Bound states of a network with five attractive vertices and two leads

The wires are AB, AD, BC, BE, CD, CF, EG, GH, GI, GJ, HI of length 1. Half-infinite leads start at J (two of them). A continuous ψ has the energy ∫ψ′² + Σαψ(vertex)², with α = −2 at D; α = −1 at B, C, E and I; α = 0 at F and J; α = 1 at A, G and H. Count the levels λ = −κ² below the continuum, and bound them.

Bounds on λ and κ are rounded outwards (lower ones down, upper ones up), and for the supersolution κ coth κℓ is rounded down and κ/sinh κℓ up. Percentages and factors come from the printed bounds, and are rounded up.

For given vertex values, named after the vertices, the least energy is approached with ψ linear on the wires and nearly constant on the leads:

3A² + 2B² + 2C² + E² + F² + 5G² + 3H² + I² + J² − 2AB − 2AD − 2BC − 2BE − 2CD − 2CF − 2EG − 2GH − 2GI − 2GJ − 2HI
= (F − C)² + (J − G)² + 3(A − B/3 − D/3)² + (C − B − D)² − (4/3)(D + B)² + 2(B − E/2)² + (1/2)(E − 2G)² + 2(G − H/2 − I/2)² + (5/2)(H − 3I/5)² − (2/5)I².

With two negative squares, there are exactly two negative levels.

Cutting every wire at its midpoint lowers all levels, and forcing ψ = 0 at a vertex's neighbours raises the lowest. Either way, each attractive vertex is left at the centre of a star, whose κ solves one equation.

vertex | cut star | pinned star
B, C | κ[3 tanh(κ/2)] = 1, κ ≤ 0.84 | unbound: Σ1/ℓ = 3 ≥ 1
D | κ[2 tanh(κ/2)] = 2, κ ≤ 1.544 | unbound: Σ1/ℓ = 2 ≥ 2
E, I | κ[2 tanh(κ/2)] = 1, κ ≤ 1.044 | unbound: Σ1/ℓ = 2 ≥ 1

So λ₁ ≥ −2.39. No pinned star binds, though the network does.

For given vertex values, the least energy plus κ²∫ψ² is a quadratic form. Its matrix Q has the diagonal α + κ×(leads) + Σκ coth κℓ and the off-diagonals −κ/sinh κℓ. At κ = 1.01, (κ coth κℓ, κ/sinh κℓ) is (1.318, 0.849) for ℓ = 1. Rounded down and applied to (31, 27, 46, 103, 16, 30, 3, 2, 3, 1), Q gives

A: 3.636×31 − 0.849×(27 + 103) = 2.346
B: 2.954×27 − 0.849×(31 + 46 + 16) = 0.801
C: 2.954×46 − 0.849×(27 + 103 + 30) = 0.044
D: 0.636×103 − 0.849×(31 + 46) = 0.135
E: 1.636×16 − 0.849×(27 + 3) = 0.706
F: 1.318×30 − 0.849×46 = 0.486
G: 6.272×3 − 0.849×(16 + 2 + 3 + 1) = 0.138
H: 3.636×2 − 0.849×(3 + 3) = 2.178
I: 1.636×3 − 0.849×(3 + 2) = 0.663
J: 3.338×1 − 0.849×3 = 0.791

Such a positive vector with no negative row (a supersolution) makes Q positive semidefinite, so λ₁ ≥ −1.0201. In general Q has one negative pivot for each level below −κ². Take the pivots from A to J.

At κ = 1.003 they are 3.63, 2.75, 2.68, 0.106, 1.12, 0.038, 1.94, 3.26, 0.797, 2.57, and at 1.002 the negative one is G's −8.5, so −1.0061 ≤ λ₁ ≤ −1.0040.
At κ = 0.246 they are 3.04, 1.74, 1.50, −1.26, 0.574, 0.842, 3.37, 2.75, 0.153, 0.0063, and at 0.245 the negative ones are D's −1.3 and J's −0.0072, so −0.06052 ≤ λ₂ ≤ −0.06002.

Against those upper bounds, κ² of the deepest cut stars overstates the binding energies by at most a factor of 2.4 and a factor of 19, and the supersolution, with κ set just above the numerical ground state's, overstates the first by at most 1.7%.

With R the inverse of the zero-energy form's matrix, changing one α by −1/Rᵥᵥ makes that form singular, and a level passes through zero.

vertex | α | Rᵥᵥ | the count becomes
A | 1 | 1/4 | 3 for α < −3
B | −1 | 0 | 2 for every α
C | −1 | 1/4 | 3 for α < −5
D | −2 | −3/4 | 1 for α ≥ −2/3
E | −1 | −2 | 1 for α ≥ −1/2
F | 0 | 5/4 | 3 for α < −4/5
G | 1 | −1 | 1 for α ≥ 2
H | 1 | −1/2 | 1 for α ≥ 3
I | −1 | −5/2 | 1 for α ≥ −3/5
J | 0 | 0 | 2 for every α